The ground-state spin of Fe₆ as a singly bridged pair of triangles

All 6 sites are Fe³⁺ (s = 5/2). H = Σ J Sᵢ·Sⱼ over 7 bonds (model values, cm⁻¹):
J = 40 on 1–2, 5–6
J = 30 on 3–4
J = 20 on 1–3, 2–3, 4–5, 4–6
Without diagonalizing, which total spin from 0 to 15 has the least energy E(S)? M is the total Sᶻ.

Bounds are rounded outwards (lower ones down, upper ones up). Differences and the percentage come from the printed bounds.

Lieb–Mattis fails on the loop 1–2–3–1, with its 3 antiferromagnetic bonds. A best collinear state turns 2, 3, 5 down and frustrates 2–3, 4–6, for an energy −1187.5 + 2×250 = −687.5 and |M| = 0.

S(A) sums the spins on the sites A, and a ⊗ b → c gives the sizes of two spins and of their sum. In a coupled state Sᵢ acts as gᵢS(A) (projection theorem), with g = 1 at first. Joining A to B adds the energy K times the product S(A)·S(B), where K = Σ J gᵢgⱼ over the bonds between them:
  S₁ with S₂, 5/2 ⊗ 5/2 → 1: product (2 − 8.75 − 8.75)/2 = −7.75, K = 40, energy −310; g scales by 1/2 and 1/2.
  S₅ with S₆, 5/2 ⊗ 5/2 → 1: product (2 − 8.75 − 8.75)/2 = −7.75, K = 40, energy −310; g scales by 1/2 and 1/2.
  S₃ with S(5,6), 5/2 ⊗ 1 → 7/2: product (15.75 − 8.75 − 2)/2 = 2.5, K = 0, energy 0; g scales by (8.75 + 2.5)/15.75 = 5/7 and 2/7.
  S(1,2) with S(3,5,6), 1 ⊗ 7/2 → 5/2: product (8.75 − 2 − 15.75)/2 = −4.5, K = 2×20×(1/2)×(5/7) = 100/7, energy −450/7; g scales by (2 − 4.5)/8.75 = −2/7 and 9/7.
  S(1,2,3,5,6) with S₄, 5/2 ⊗ 5/2 → 0: product (0 − 8.75 − 8.75)/2 = −8.75, K = 30×(45/49) + 2×20×(9/49) = 1710/49, energy −4275/14.
So min E ≤ −2×310 − 450/7 − 4275/14 = −13855/14, with S = 0. A matrix-product state certifies E(0) ≤ −990.17. Any sector with a lower bound above that is out.

Split H − 90M into solvable pieces, whose minima add up to a lower bound. M′ is a piece's own M:
  20 S₁·S₂ − 40M′ is least at 5/2 ⊗ 5/2 → 1: 20×(−7.75) − 40×1 = −195; likewise S₅·S₆
  30 S₃·S₄ − 40M′ is least at 5/2 ⊗ 5/2 → 1: 30×(−7.75) − 40×1 = −272.5
  10 S(1,2,3)² − 50M′ is least at spin 3/2: 10×3.75 − 50×(3/2) = −37.5; likewise S(4,5,6)²
Bonds in several pieces get their full J: 2×20 = 40 on 1–2 (and bonds equivalent by symmetry). The pieces' fields total 50 + 40 = 90 on every site. Subtract the squares' s(s+1) terms, 525. The sum is −2×195 − 272.5 − 2×37.5 − 525 = −1262.5, so at M = S, E(S) ≥ −1262.5 + 90S. That reaches −990.17 at S ≈ 3.03, and excludes S ≥ 4.

A moment bound minimizes ⟨H⟩ requiring only ⟨O†O⟩ ≥ 0 for spin polynomials O of a given degree (at degree 3, scalars and vectors on connected sites), and that S² acts as S(S+1) in the moments used. Optimality adds two facts about a sector's lowest state: ⟨[H, Sᵢ·Sⱼ×Sₖ]⟩ = 0, and ⟨[O, [H, O]]⟩ ≥ 0 for O = Σ c Sᵢ·Sⱼ. Certified bounds on E(S) (costs are for S = 0), with a dash where one wasn't run:
S | multiplets | degree 1 (5 moments, <0.1 s) ≥ | degree 2 (33, <0.1 s) ≥ | + optimality (33, <0.1 s) ≥ | + degree 3 (83, 0.2 s) ≥ | trial ≤
0 | 111 | −1050.01 | −991.59 | −991.55 | −991.40 | −990.17
1 | 315 | −1032.86 | −973.58 | −973.24 | −972.31 | −972.03
2 | 475 | −998.58 | −937.54 | – | – | –
3 | 575 | −947.15 | – | – | – | –
The spins not listed are already excluded.

Degree 1 removes S = 3; degree 2 removes S = 1 and 2. E(0) is enclosed to 1.23 cm⁻¹ (0.12% of 990.17). So the ground state has S = 0, as the collinear state suggests. The lowest level of another spin lies between −972.31 + 990.17 = 17.86 and −972.03 + 991.4 = 19.37 cm⁻¹ higher.

Uncertified, symmetrized ⟨Sᵢ·Sⱼ⟩ at S = 0 in the last relaxation (trial state in brackets), for one bond of each symmetry class: −7.99 (−7.75) on 1–2, −1.39 (−1.66) on 1–3, −8.04 (−7.92) on 3–4.